Exactly solvable pieces for the spin-1/2 Heisenberg model on the ruby lattice, J = (1, 1/2)

Spins 1/2 sit on the infinite ruby lattice (3.4.6.4). Its 2D cell has six sites (A1 to A6), and A4(0,1) is A4 shifted by (0,1) cells. Each cell's twelve bonds form two symmetry classes:
class 1, J₁ = 1: A1–A3, A1–A6, A2–A4, A2–A5, A3–A6, A4–A5 (making triangles)
class 2, J₂ = 1/2: A1–A2, A1–A4(0,1), A2–A3(−1,0), A3–A5(0,1), A4–A6(−1,0), A5–A6 (making hexagons)
H = Σ J Sᵢ·Sⱼ counts each bond once, with ħ = 1. Bound the ground-state energy per site, e.

Decimal bounds are rounded outwards (lower ones down, upper ones up). Gaps and percentages come from the printed numbers.

Let cₖ be the mean of ⟨S·S⟩ over class k. The classes have 1 and 1 bonds per site, so e = c₁ + (1/2)c₂. An operator inequality on a small piece, averaged over its symmetry copies, constrains c₁ and c₂ in any state. Minimizing e under such constraints gives a lower bound. A piece's sites are numbered as listed, and a sum of spins shares its letter with its quantum number.

Single bonds allow −3/4 ≤ c₁, c₂ ≤ 1/4, so e ≥ −9/8, with the optimum c = (−3/4, −3/4).

Stars.
(a) On the three-arm star {A1, A2, A3, A6}, K = S₂+S₃+S₄ and T = S₁+K give S₁·K = (1/2)T(T+1) − (1/2)K(K+1) − 3/8, with minimum −5/4 at (K, T) = (3/2, 1) (next −3/4 at (1/2, 0), then 1/4 at (1/2, 1)). Its bonds 1–3, 1–4 (class 1) and 1–2 (class 2) give 2c₁ + c₂ ≥ −5/4, which the last optimum's −9/4 violates.
By (a), e = (1/2)(2c₁ + c₂) ≥ −5/8, now at c = (−1/2, −1/4).

Simplices.
(b) On the triangle {A1, A3, A6}, T = S₁+S₂+S₃ gives S₁·S₂ + S₁·S₃ + S₂·S₃ = (1/2)T(T+1) − 9/8, with minimum −3/4 at T = 1/2 (next 3/4 at 3/2). Its three bonds of class 1 give 3c₁ ≥ −3/4, which the last optimum's −3/2 violates.
The new optimum also rests on a piece of an earlier kind.
(c) On the two-arm star {A1, A2, A4(0,1)}, K = S₂+S₃ and T = S₁+K give S₁·K = (1/2)T(T+1) − (1/2)K(K+1) − 3/8, with minimum −1 at (K, T) = (1, 1/2) (next 0 at (0, 1/2), then 1/2 at (1, 3/2)). Its two bonds of class 2 give 2c₂ ≥ −1, which the last optimum's −1/2 satisfies.
By (c) and (b), e = (1/4)(2c₂) + (1/3)(3c₁) ≥ −1/4 − 1/4 = −1/2, now at c = (−1/4, −1/2).

Complete multipartite pieces.
(d) On the square {A1, A5, A2, A6} (opposite corners first), K = S₁+S₂, L = S₃+S₄ and T = K+L give K·L = (1/2)T(T+1) − (1/2)L(L+1) − (1/2)K(K+1), with minimum −2 at (K, L, T) = (1, 1, 0) (next −1 at (1, 1, 1)). Its bonds 1–4, 2–3 (class 1) and 1–3, 2–4 (class 2) give 2c₁ + 2c₂ ≥ −2, which the last optimum's −3/2 satisfies.
They gain nothing, as c = (−1/4, −1/2) still satisfies the one inequality kept for these pieces.

Pieces with weighted inner bonds.
(e) On the 5-site piece {A1, A2, A4(0,1), A3, A6}, K = S₄+S₅, L = S₂+S₃+K and T = S₁+L give 2S₁·L + S₄·S₅ = T(T+1) − L(L+1) + (1/2)K(K+1) − 3/2, with minimum −11/4 at (K, L, T) = (0, 1, 1/2) and (1, 2, 3/2) (next −7/4 at (1, 1, 1/2)). Its bonds 1–4, 1–5, 4–5 (class 1) and 1–2, 1–3 (class 2), counted with their weights, give 5c₁ + 4c₂ ≥ −11/4, which the last optimum's −13/4 violates.
By (b) and (e), e = (1/8)(3c₁) + (1/8)(5c₁ + 4c₂) ≥ −3/32 − 11/32 = −7/16, now at c = (−1/4, −3/8).

Trial states give upper bounds.
Point the spins in a plane, with A1 at 0°, A2 at 180°, A3 at 120°, A4 at 300°, A5 at 60°, A6 at 240°, and turn them by 120° and 240° per cell along the two axes. Then c₁ = (1/4)cos 120° and c₂ = (1/4)cos 180°, so e ≤ −1/4 = −0.25.
Put A2 and A6 down and A1, A3, A4 and A5 up, reversing with each step along the second axis. Then 4 of 6 and 6 of 6 bonds are antiparallel, so c = (−1/12, −1/4) and e ≤ −5/24 < −0.2083.
On each antiparallel bond, with i up and j down, now apply exp(−2iθ SˣᵢSʸⱼ), and write s = sin θ, u = cos θ. These gates commute, and a partner of spin S shortens a site's mean spin by u^(2S). Summing 2S over a site's partners gives m = 3 (A1, A3, A4, A5) and 4 (A2, A6). With g = uᵐ⁻¹, a gated bond's ⟨S·S⟩ is multiplied by gᵢgⱼ + s(gᵢ + gⱼ), and any other's by u^(2S) for each partner that its ends don't share:
  c₁ = (1/12)u⁴ − (1/6)u⁵ − (1/6)su² − (1/6)su³
  c₂ = −(1/12)u⁴ − (1/6)u⁵ − (1/3)su² − (1/6)su³
At s = 0.36, c ≈ (−0.1556, −0.3341) and e ≤ −0.3226.
Or isolate the bond {A1, A2} and the bonds {A3, A6} and {A4, A5}, repeated in every cell. Rotation-averaged ground states make all other bonds vanish. So e ≤ (−3/8 − 2 × 3/4)/6 = −5/16 = −0.3125.

Each row keeps the pieces above it, except in the last column. Gaps run from the exact fractions above to the −0.3226 of the gated state, relative to its magnitude.
pieces added | inequalities kept for these pieces (the strongest for each left side) | e ≥ | gap | e ≥ from these and single bonds
single bonds | 4 | −1.1250 | 249% | −1.1250
stars | 5 | −0.6250 | 94% | −0.6250
simplices | 1 | −0.5000 | 55% | −0.6250
complete multipartite pieces | 1 | −0.5000 | 55% | −0.8750
pieces with weighted inner bonds | 5 | −0.4375 | 36% | −0.4750
The last column also rests on:
  5c₁ + 2c₂ ≥ −9/4, from weights 2 (1–2, 1–3, 1–4) and 1 (3–4) on the tailed triangle {A1, A2, A3, A6}
  for simplices, e = (1/2)c₂ + (1/3)(3c₁) ≥ −3/8 − 1/4 = −5/8
  for complete multipartite pieces, e = (1/2)c₁ + (1/4)(2c₁ + 2c₂) ≥ −3/8 − 1/2 = −7/8
  for pieces with weighted inner bonds, e = (3/20)(5c₁ + 2c₂) + (1/20)(5c₁ + 4c₂) ≥ −27/80 − 11/80 = −19/40
Of the inequalities kept in all rows together, six aren't printed above, as no bound in the table needs them.

So −0.4375 ≤ e ≤ −0.3226. The gated state leaves slack 0.2832 in (b) and 0.6356 in (e). Multiplied by 1/8 and 1/8, that is 31% and 69% of the gap of 0.1149. With e ≤ −0.3226, single bonds and the lettered inequalities force −0.250 ≤ c₁ ≤ −0.072; −0.500 ≤ c₂ ≤ −0.145.

Varying J₂ alone needs no new inequality. The bound is then a broken line:
J₂ | optimal c | e ≥
0 to 4/5 | (−1/4, −3/8) | −1/4 − (3/8)J₂
4/5 to 2 | (−3/20, −1/2) | −3/20 − (1/2)J₂